Proving the ground-state spin of a seven-site cluster with 11 bonds as a site energy varies

The seven sites have one orbital each, and the 11 bonds are 1–2–…–7, 1–4, 1–5, 2–7, 3–5 and 4–6. The Hamiltonian is H = −t Σ hᵢⱼ + Σ εᵢnᵢ + U Σ nᵢ↑nᵢ↓, where hᵢⱼ = Σσ (c†ᵢσ cⱼσ + h.c.) hops along a bond. Here t = 1 and U = 6, so energies are in units of t. The site energy εᵢ is 2 on site 6, and 0 elsewhere.

Let H(λ) be this Hamiltonian with the energy of site 6 raised by λ. E(S) is the finite model's lowest energy with seven electrons and total spin S. Which spin is lowest at each point of 2 ≤ λ ≤ 5?

Lower bounds are rounded down, intervals where the spin is proved are rounded inwards, and those that contain a crossing outwards. Percentages come from the printed intervals.

Values on a grid prove nothing in between, but each E is a minimum of functions linear in λ, and so is concave. It therefore lies above the chord through any two lower bounds, between their points, and below the straight line ⟨H(λ)⟩ of any one trial state, whose slope is that state's occupation of the shifted sites. The lower bounds below come from verified Cholesky factorizations (the numbers of multiplets are 784 for S = 1/2 and 392 for S = 3/2; 0.9 s in all), and the lines from the lowest state at each point, rounded upwards.

λ | E(1/2) ≥ | line above E(1/2) | E(3/2) ≥ | line above E(3/2) | other spins ≥
2 | 0.1230 | −1.2361 + 0.6796λ | 0.3277 | −0.7966 + 0.5623λ | 1.3558
3.5 | 0.9563 | −0.5287 + 0.4244λ | 0.9755 | −0.1217 + 0.3136λ | 1.9762
3.7 | 1.0377 | −0.4064 + 0.3904λ | 1.0356 | −0.0286 + 0.2877λ | 2.0326
4 | 1.1475 | −0.2217 + 0.3424λ | 1.1166 | 0.1055 + 0.2528λ | 2.1086
5 | 1.4223 | 0.3407 + 0.2164λ | 1.3230 | 0.4874 + 0.1672λ | 2.3036

The lines above E(1/2) from λ = 2 and 3.5 meet at λ ≈ 2.7719, at a height of 0.6477. The nearest rival chord, under E(3/2), is at 0.6611 there and clears both ends too, so S = 1/2 on that whole interval. Between λ = 3.5 and 3.7, the chord under E(3/2) minus the line −0.5287 + 0.4244λ above E(1/2) goes from 0.0188 to −0.00598, which gives S = 1/2 from 3.5 up to 3.651. Between λ = 3.7 and 3.5, the chord under E(1/2) minus the line −0.0286 + 0.2877λ above E(3/2) goes from 0.00181 to −0.02205, which gives S = 3/2 from 3.7 down to 3.685. The points were chosen one at a time, each near the middle of a long stretch that was still open. Using every interval's chords and the lines from its two ends, they decide this much:

point added | proved | share of the range left open
2 and 5 | S = 1/2 on (2, 2.58); S = 3/2 on (4.63, 5) | 68%
4 | S = 1/2 on (2, 2.71); S = 3/2 on (3.89, 5) | 39%
3.5 | S = 1/2 on (2, 3.63); S = 3/2 on (3.77, 5) | 4.7%
3.7 | S = 1/2 on (2, 3.672); S = 3/2 on (3.685, 5) | 0.43%

The doublet and the quartet cross somewhere in 3.672 ≤ λ ≤ 3.685. At λ = 3.7 their lines' slopes are 0.3904 and 0.2877, so raising λ favours the quartet.